Sharing the field among bonds: the XYZ model in a field on a graph of five sites and seven bonds

Each site has a spin ½ with Pauli matrices X, Y, Z, and a string is a product of these. Enclose the lowest eigenvalue E₀ of
  (a) H = −5X₁X₂ − Y₁Y₂ − 5X₁X₃ − Y₁Y₃ − 4X₁X₄ + Y₁Y₄ + 2Z₁Z₄ − 5X₂X₃ − Y₂Y₃ − 4X₂X₄ + Y₂Y₄ + 2Z₂Z₄ − 4X₃X₄ + Y₃Y₄ + 2Z₃Z₄ − 5X₄X₅ + Y₄Y₅ − 2Z₁ − 2Z₂ − 2Z₃ − 8Z₄ − 8Z₅
  (b) H = −5X₁X₂ + Y₁Y₂ + Z₁Z₂ − 5X₁X₃ + Y₁Y₃ + Z₁Z₃ − 4X₁X₄ + Y₁Y₄ − 4X₂X₃ − Y₂Y₃ − 5X₂X₄ − Y₂Y₄ + Z₂Z₄ − 5X₃X₄ − Y₃Y₄ + Z₃Z₄ − 5X₄X₅ − Y₄Y₅ − Z₄Z₅ − 3Z₁ − 6Z₂ − 6Z₃ − 6Z₄ − 3Z₅

Bounds are rounded outwards (lower ones down, upper ones up). Percentages come from the rounded numbers as printed.

(a) Giving each term its own lowest eigenvalue, E₀ ≥ −67. On one bond, ZZ = q = ±1 is conserved, so YY = −qXX and the second Z is q times the first. That leaves two anticommuting strings, so xXX + yYY + zZZ with fields −b and −b′ has the lowest level qz − √((x − qy)² + (b + qb′)²), listed below for q = 1 and then −1. Each site's field may be divided among its bonds so as to raise the total. Split H into the left sides of
  −5X₁X₂ − Y₁Y₂ + (1/2)Z₂ ≥ min(−√(4² + (1/2)²), −√(6² + (1/2)²)) = −√145/2
  −5X₁X₃ − Y₁Y₃ + (1/2)Z₃ ≥ −√145/2
  −4X₁X₄ + Y₁Y₄ + 2Z₁Z₄ − 2Z₁ − 3Z₄ ≥ min(2 − √(5² + 5²), −2 − √(3² + 1²)) = −2 − √10
  −5X₂X₃ − Y₂Y₃ − (1/2)Z₂ − (1/2)Z₃ ≥ min(−√(4² + 1²), −√(6² + 0²)) = −6
  −4X₂X₄ + Y₂Y₄ + 2Z₂Z₄ − 2Z₂ − 3Z₄ ≥ −2 − √10
  −4X₃X₄ + Y₃Y₄ + 2Z₃Z₄ − 2Z₃ − (5/2)Z₄ ≥ min(2 − √(5² + (9/2)²), −2 − √(3² + (1/2)²)) = −2 − √37/2
  −5X₄X₅ + Y₄Y₅ + (1/2)Z₄ − 8Z₅ ≥ min(−√(6² + (15/2)²), −√(4² + (17/2)²)) = −3√41/2
So E₀ ≥ −12 − 2√10 − √37/2 − 3√41/2 − √145 ≥ −43.0123.

For an upper bound, take these blocks side by side (unnormalized, with Z = 1 on ↑):
  4|↑↑↑⟩ + 4|↑↑↓⟩ + 4|↑↓↑⟩ + 4|↑↓↓⟩ + 4|↓↑↑⟩ + 4|↓↑↓⟩ + 4|↓↓↑⟩ + 3|↓↓↓⟩ on sites 1, 2 and 3, with ⟨X₁⟩ = ⟨X₂⟩ = ⟨X₃⟩ = ⟨X₁X₂⟩ = ⟨X₁X₃⟩ = ⟨X₂X₃⟩ = 120/121, ⟨Y₁⟩ = ⟨Y₂⟩ = ⟨Y₃⟩ = 0, ⟨Z₁⟩ = ⟨Z₂⟩ = ⟨Z₃⟩ = 7/121, ⟨Y₁Y₂⟩ = ⟨Y₁Y₃⟩ = ⟨Y₂Y₃⟩ = 8/121
  5|↑↑⟩ + |↑↓⟩ + 3|↓↑⟩ + |↓↓⟩ on sites 4 and 5, with ⟨X₄⟩ = ⟨Z₅⟩ = 8/9, ⟨Y₄⟩ = 0, ⟨Z₄⟩ = ⟨X₄X₅⟩ = 4/9, ⟨Y₄Y₅⟩ = −1/9
A term's mean is the product of its parts' means in the blocks. This gives ⟨H⟩ = −5·(120/121) − 8/121 − 5·(120/121) − 8/121 − 4·(120/121)·(8/9) + 2·(7/121)·(4/9) − 5·(120/121) − 8/121 − 4·(120/121)·(8/9) + 2·(7/121)·(4/9) − 4·(120/121)·(8/9) + 2·(7/121)·(4/9) − 5·(4/9) − 1/9 − 2·(7/121) − 2·(7/121) − 2·(7/121) − 8·(4/9) − 8·(8/9) ≤ −38.8457.

Hence −43.0123 ≤ E₀ ≤ −38.8457, a gap of 11% of the trial energy's depth below the spectrum's mean (at 0). Numerically (uncertified) E₀ ≈ −39.0203, so the lower bound has 96% of the slack.

(b) Term by term, E₀ ≥ −69. Split H into the left sides of
  −5X₁X₂ + Y₁Y₂ + Z₁Z₂ − (1/2)Z₁ − (1/2)Z₂ ≥ min(1 − √(6² + 1²), −1 − √(4² + 0²)) = 1 − √37
  −5X₁X₃ + Y₁Y₃ + Z₁Z₃ − Z₁ − (1/2)Z₃ ≥ min(1 − √(6² + (3/2)²), −1 − √(4² + (1/2)²)) = 1 − 3√17/2
  −4X₁X₄ + Y₁Y₄ − (3/2)Z₁ + Z₄ ≥ min(−√(5² + (1/2)²), −√(3² + (5/2)²)) = −√101/2
  −4X₂X₃ − Y₂Y₃ − 2Z₂ − 2Z₃ ≥ min(−√(3² + 4²), −√(5² + 0²)) = −5
  −5X₂X₄ − Y₂Y₄ + Z₂Z₄ − (7/2)Z₂ − (7/2)Z₄ ≥ min(1 − √(4² + 7²), −1 − √(6² + 0²)) = 1 − √65
  −5X₃X₄ − Y₃Y₄ + Z₃Z₄ − (7/2)Z₃ − (7/2)Z₄ ≥ 1 − √65
  −5X₄X₅ − Y₄Y₅ − Z₄Z₅ − 3Z₅ ≥ min(−1 − √(4² + 3²), 1 − √(6² + 3²)) = −6
So E₀ ≥ −7 − 3√17/2 − √37 − 2√65 − √101/2 ≥ −40.4169.

For an upper bound, take these blocks side by side:
  5|↑⟩ + 4|↓⟩ on site 1, with ⟨X₁⟩ = 40/41, ⟨Y₁⟩ = 0, ⟨Z₁⟩ = 9/41
  3|↑⟩ + 2|↓⟩ on site 2, with ⟨X₂⟩ = 12/13, ⟨Y₂⟩ = 0, ⟨Z₂⟩ = 5/13
  3|↑⟩ + 2|↓⟩ on site 3, with ⟨X₃⟩ = 12/13, ⟨Y₃⟩ = 0, ⟨Z₃⟩ = 5/13
  4|↑⟩ + 3|↓⟩ on site 4, with ⟨X₄⟩ = 24/25, ⟨Y₄⟩ = 0, ⟨Z₄⟩ = 7/25
  2|↑⟩ + |↓⟩ on site 5, with ⟨X₅⟩ = 4/5, ⟨Y₅⟩ = 0, ⟨Z₅⟩ = 3/5
This gives ⟨H⟩ = −5·(40/41)·(12/13) + (9/41)·(5/13) − 5·(40/41)·(12/13) + (9/41)·(5/13) − 4·(40/41)·(24/25) − 4·(12/13)·(12/13) − 5·(12/13)·(24/25) + (5/13)·(7/25) − 5·(12/13)·(24/25) + (5/13)·(7/25) − 5·(24/25)·(4/5) − (7/25)·(3/5) − 3·(9/41) − 6·(5/13) − 6·(5/13) − 6·(7/25) − 3·(3/5) ≤ −37.3994.

Hence −40.4169 ≤ E₀ ≤ −37.3994, a gap of 8.1% of the trial energy's depth below the spectrum's mean (at 0). Numerically E₀ ≈ −37.6281, so the lower bound has 92% of the slack.